Relaxation rate of a birth–death process with cooperatively repressed production

A count n = 0, 1, 2, … rises by one at rate b(n) = 100/(n² + 1) (cooperatively repressed production) and falls by one at rate d(n) = n + 0.02n(n − 1)(n − 2) (decay + three-body loss). Bound the generator's gap Δ, with no cut-off on n.

Bounds are rounded outwards (lower ones down, upper ones up), and the constant B in Hardy's inequality is rounded up. Percentages come from the printed bounds.

For any observable f, the differences f(n+1) − f(n) decay under a tridiagonal matrix whose row n is −d(n), a(n) = b(n) + d(n+1), −b(n+1). Constants drop out, so its lowest level is Δ. A positive trial vector with successive ratios v(n) gives Chen's Barta-type bound Δ ≥ inf κ(n), κ = a(n) − d(n)/v(n−1) − b(n+1)v(n).
With v = 1, κ = (3n⁶ + 3n⁵ + 53n⁴ + 97n³ + 150n² + 10094n + 5100)/[50(n² + 1)(n² + 2n + 2)], and runs 51, 31, 11.12, 5.48, 3.76, 3.34, 3.50, 3.98, …. Its least value is at n = 5, so Δ ≥ 3.34.
With v = 7/6, κ = (3n⁷ + 60n⁶ + 210n⁵ + 1404n⁴ + 2493n³ − 14056n² + 212286n + 89600)/[1050(n² + 1)(n² + 2n + 2)], and runs 128/3, 584/21, 9.739, 4.943, 3.755, 3.779, 4.369, …. Its least value is at n = 4, so Δ ≥ 3.75.

From π(n+1)/π(n) = b(n)/d(n+1), the equilibrium π runs 9.2×10⁻⁶, 0.00092, 0.0231, 0.1481, 0.3307, 0.3137, 0.1436, 0.0347, 0.0047, …, with median 4. Hardy's inequality gives Δ ≥ 1/(4B), where B is the largest product of a tail's probability and the resistance Σ1/(πb) between it and the median. From the unrounded π, the largest on each side are 0.172 × 0.675 for n ≤ 3 and 0.497 × 0.514 for n ≥ 5. So Δ ≥ 1/(4 × 0.256) ≥ 0.976.

To force κ ≥ x, take p(n) = b(n+1)v(n) from the pivots p(n) = a(n) − x − b(n)d(n)/p(n−1):
n | b | d | a | p at x = 4.2, rounded down | at 4.3, up
0 | 100 | 0 | 101 | 96.8 | 96.7
1 | 50 | 1 | 52 | 47.2 | 47.2
2 | 20 | 2 | 23.12 | 18 | 18
3 | 10 | 3.12 | 14.48 | 8.54 | 8.45
4 | 100/17 | 4.48 | 1027/85 | 4.79 | 4.67
5 | 50/13 | 6.2 | 796/65 | 3.06 | 2.84
6 | 100/37 | 8.4 | 2572/185 | 2.28 | 1.61
7 | 2 | 11.2 | 16.72 | 2.69 | −1.49
8 | 20/13 | 14.72 | 6701/325 | – | –
As p(7) ≥ b(8), continue with v = 1. Then κ(8 + j) − 4.2 ≥ (3j⁶ + 147j⁵ + 2843j⁴ + 27293j³ + 131160j² + 269706j + 127640)/[50(j² + 18j + 82)(j² + 16j + 65)] ≥ 0, so Δ ≥ 4.2. The pivot −1.49 shows that a finite block has a level at or below 4.3, so Δ ≤ 4.3.

The same two tests, with x optimized:
pivots kept | tail v | Δ ≥ | Δ ≤ | width over the best upper bound | seconds
2 | 7/6 | 3.75 | 51.1 | 1116% | 0.2
3 | 7/6 | 3.75 | 21.8 | 426% | 0.2
5 | 4/3 | 3.96 | 7.12 | 75% | 0.2
6 | 8/7 | 4.196 | 5.19 | 23% | 0.2
8 | 1 | 4.2400 | 4.273 | 0.78% | 0.2
9 | 1 | 4.24114 | 4.2439 | 0.065% | 0.2
11 | 1 | 4.24134 | 4.24135 | <0.001% | 0.2

So 4.24134 ≤ Δ ≤ 4.24135, a width of under 0.001% of the upper bound. Hardy reaches 23% of that bound, and v = 7/6 reaches 88%. The test function n has ⟨b⟩/Var n ≈ 5.61/1.26, about 1.05 times that bound (uncertified).